A moment bootstrap for the extended Hubbard model on a chain with four-rings, hexagons and four sites per cell at n = 1

Spin-½ electrons move on an infinite one-dimensional lattice with sites A, B, C and D in each cell. Each cell's bonds, with the far end's cell offset in brackets, are of three types:
  α: A–B, C–D
  β: A–C, B–D
  γ: B–D(1), C–A(1)
Each site has three bonds.

  H = Σ_bonds [−t T_ij + V q_i q_j] + Σ_sites (U/2) q_i²,

with T_ij = Σ_σ (c†_iσ c_jσ + h.c.) and q_i = n_i − 1. Here t = 1, V = 2 and U = 1. There is n = 1 electron per site, and e is the ground-state energy per site. Which families of operators raise the lower bound on e most?

Bounds on e are rounded outwards (lower ones down, upper ones up), and a tiny safety margin can shift even round values. Gaps and percentages come from the rounded bounds.

For any operators O_a, the matrix ⟨O_a† O_b⟩ is positive semidefinite. The expectation values (moments) of a ground state averaged over the symmetries of H, particle–hole included, obey this. So the least energy of all symmetric moments that do, and that have the given density, is a lower bound, which a sum of squares certifies. Sites are named by position, so B1 is site B of cell 1. The equation of motion
  [c↑(A1), H] = −[c↑(C0) + c↑(B1) + c↑(C1)] + (n↓(A1) − ½) c↑(A1) + 2 [q(C0) + q(B1) + q(C1)] c↑(A1)
suggests which O to try.

Positive density matrices on single bonds, kept throughout, give e ≥ −4.5001. At that optimum the amplitudes g = ⟨c†_i↑ c_j↑⟩ around a site have Σg² = 3 × 0.4615² ≈ 0.639, above Pauli's limit ⟨n↑⟩(1 − ⟨n↑⟩) = 0.500 × 0.500 ≈ 0.250. Operators are taken from windows: those of radius 0 to 5, counted in bonds, around the sites B0 D1 hold 2, 6, 12, 16, 20 and 24 sites. Taking as O every c_i and c†_i in the largest window gives −3.8365. That optimum has Σg² = 2 × 0.249² + 0.264² ≈ 0.194. The site is empty, spin up, spin down or doubly occupied with probabilities 0.462, 0.038, 0.038 and 0.462, for which Cauchy–Schwarz allows 0.038(√0.462 + √0.462)² ≈ 0.070, so no state has these moments. Adding b_iσ = (2n_i,−σ − 1)c_iσ gives −3.2985. With windows of radius 0, 1, 2, 3 and 5 this bound is −4.5001, −3.3861, −3.3041, −3.2996 and −3.2985.

Upper bounds come from trial states. Uncorrelated sites, filled at random so as to minimize just the on-site terms, have energy 0. A Hartree–Fock state (densities that differ by up to 1.86 on equivalent sites) gives e ≤ −2.8211. Matrix-product states of bond dimension 16 and 40 give e ≤ −2.8222 and −2.8224. A gap is the distance from a lower bound to −2.8224, relative to the energy 2.8224 gained over the uncorrelated sites.

Each round now tries every remaining family and keeps the best. One-site operators fill the window of radius 2, and the others that of radius 1, which has 5 bonds. Here a pair i, j is a bond; a triple i, j, k is any three connected sites; l is two bonds from i; S is the spin. Adjoints and all spin components are included. The 3-site ρ is the density matrix of the sites A0 B0 C0, A0 B0 D1 and A0 C0 A1. A ground state also has ⟨[H, O]⟩ = 0, which is tried for number-conserving O of low degree whose equation needs no new moments. Each entry is the rise of the rounded lower bound, in percent of the distance 0.4761 from −3.2985 to the upper bound, and 0 stands for anything under 0.05.
family | new moments at first | round 1 | round 2 | round 3 | round 4 | round 5 | round 6
{n_i, n_i², S_i, c†_i c_j} | 76 | 54.7 | 7.2 | 0.3 | 0.9 | kept | kept
{c_i c_i, c_i c_j} | 24 | 0 | 0 | 0 | 0 | 0.1 | 0
q_i c_j | 86 | 73.6 | kept | kept | kept | kept | kept
S_i c_j | 92 | 16.0 | 4.6 | 0.1 | 0.4 | 1.0 | kept
c†_i c_j c_j | 83 | 8.4 | 5.3 | 0.9 | kept | kept | kept
S_i S_j | 15 | 0 | 0 | 0 | 0 | 0 | 0
c_i c_j c_k | 45 | 0 | 0 | 0 | 0 | 0.5 | 0
c†_i c_l | 42 | 0 | 0 | 0 | 0 | 0.8 | 0.2
q_i c_l | 123 | 1.8 | 15.0 | kept | kept | kept | kept
3-site ρ | 114 | 40.9 | 4.9 | 0 | 0 | 0.3 | 0
⟨[H, O]⟩ = 0 | 0 | no equations | 0.3 | 0 | 0 | 0.4 | 0
Once q_i c_j is in, the gain from q_i c_l grows from 1.8% to 15.0%. Once {n_i, n_i², S_i, c†_i c_j} is in, the gain from c†_i c_l grows from 0% to 0.8%. Most of what {n_i, n_i², S_i, c†_i c_j} offered in round 1 is also supplied by q_i c_j. Most of what 3-site ρ offered in round 1 is also supplied by q_i c_j.

In the ladder each row adds to those above it. The last columns are some uncertified means at one optimum. Sums and limits use their unrounded values.
added | moments | largest matrix | seconds for this solve alone | lower bound | gap | T_ij on α | q_i q_j on α | T_ij on β | q_i q_j on β | T_ij on γ | Σg² | its Cauchy–Schwarz limit
bonds only | 19 | 4 | <0.1 | −4.5001 | 59% | 1.846 | −0.692 | 1.846 | −0.692 | 1.846 | 0.639 | 0.213
c_i | 38 | 24 | <0.1 | −3.8365 | 36% | 0.997 | −0.925 | 0.997 | −0.925 | 1.056 | 0.194 | 0.070
b_i | 78 | 48 | <0.1 | −3.2985 | 17% | 0.777 | −0.828 | 0.777 | −0.828 | 0.904 | 0.126 | 0.142
q_i c_j | 164 | 58 | <0.1 | −2.9479 | 4.4% | 0.545 | −0.857 | 0.545 | −0.857 | 0.561 | 0.057 | 0.085
q_i c_l | 295 | 70 | 0.1 | −2.8763 | 1.9% | 0.470 | −0.873 | 0.470 | −0.873 | 0.494 | 0.043 | 0.071
c†_i c_j c_j | 399 | 80 | 0.2 | −2.8721 | 1.8% | 0.470 | −0.870 | 0.470 | −0.870 | 0.495 | 0.043 | 0.077
{n_i, n_i², S_i, c†_i c_j} | 458 | 80 | 0.2 | −2.8677 | 1.6% | 0.466 | −0.870 | 0.466 | −0.870 | 0.497 | 0.043 | 0.077
S_i c_j | 570 | 90 | 0.4 | −2.8629 | 1.4% | 0.461 | −0.873 | 0.461 | −0.873 | 0.492 | 0.042 | 0.073
c†_i c_l | 608 | 90 | 0.4 | −2.8621 | 1.4% | 0.457 | −0.872 | 0.457 | −0.872 | 0.496 | 0.041 | 0.073
all the others at once | 712 | 90 | 0.6 | −2.8609 | 1.4% | 0.453 | −0.875 | 0.453 | −0.875 | 0.482 | 0.040 | 0.071
A spin with three neighbours has Σ_j S_i·S_j ≥ −1.25. In the row 'b_i', a site holds a spin with probability 0.172, which allows −0.215, yet the sum is −0.239. The later rows respect this to 0.01.

From the bound −2.8621 after round 6, leaving out c_i costs 0.0132; {n_i, n_i², S_i, c†_i c_j} costs 0.0083; q_i c_j costs 0.0068; b_i costs 0.0024; c†_i c_j c_j costs 0.0020; S_i c_j costs 0.0018; q_i c_l costs 0.0015; c†_i c_l costs 0.0008.

The gap 0.0385 of the best bound splits among the terms of H by the difference of their uncertified means:
term | coefficient per site | mean in the bound | in the best trial state | part of the gap
q_i² | 0.5 | 0.92312 | 0.93340 | 0.0051
T_ij on α bonds | −0.5 | 0.45271 | 0.41209 | 0.0203
q_i q_j on α bonds | 1 | −0.87541 | −0.88765 | −0.0122
T_ij on β bonds | −0.5 | 0.45271 | 0.41209 | 0.0203
q_i q_j on β bonds | 1 | −0.87541 | −0.88765 | −0.0122
T_ij on γ bonds | −0.5 | 0.48191 | 0.42534 | 0.0283
q_i q_j on γ bonds | 1 | −0.87791 | −0.88904 | −0.0111

Result: −2.8609 ≤ e ≤ −2.8224, a gap of 1.4%.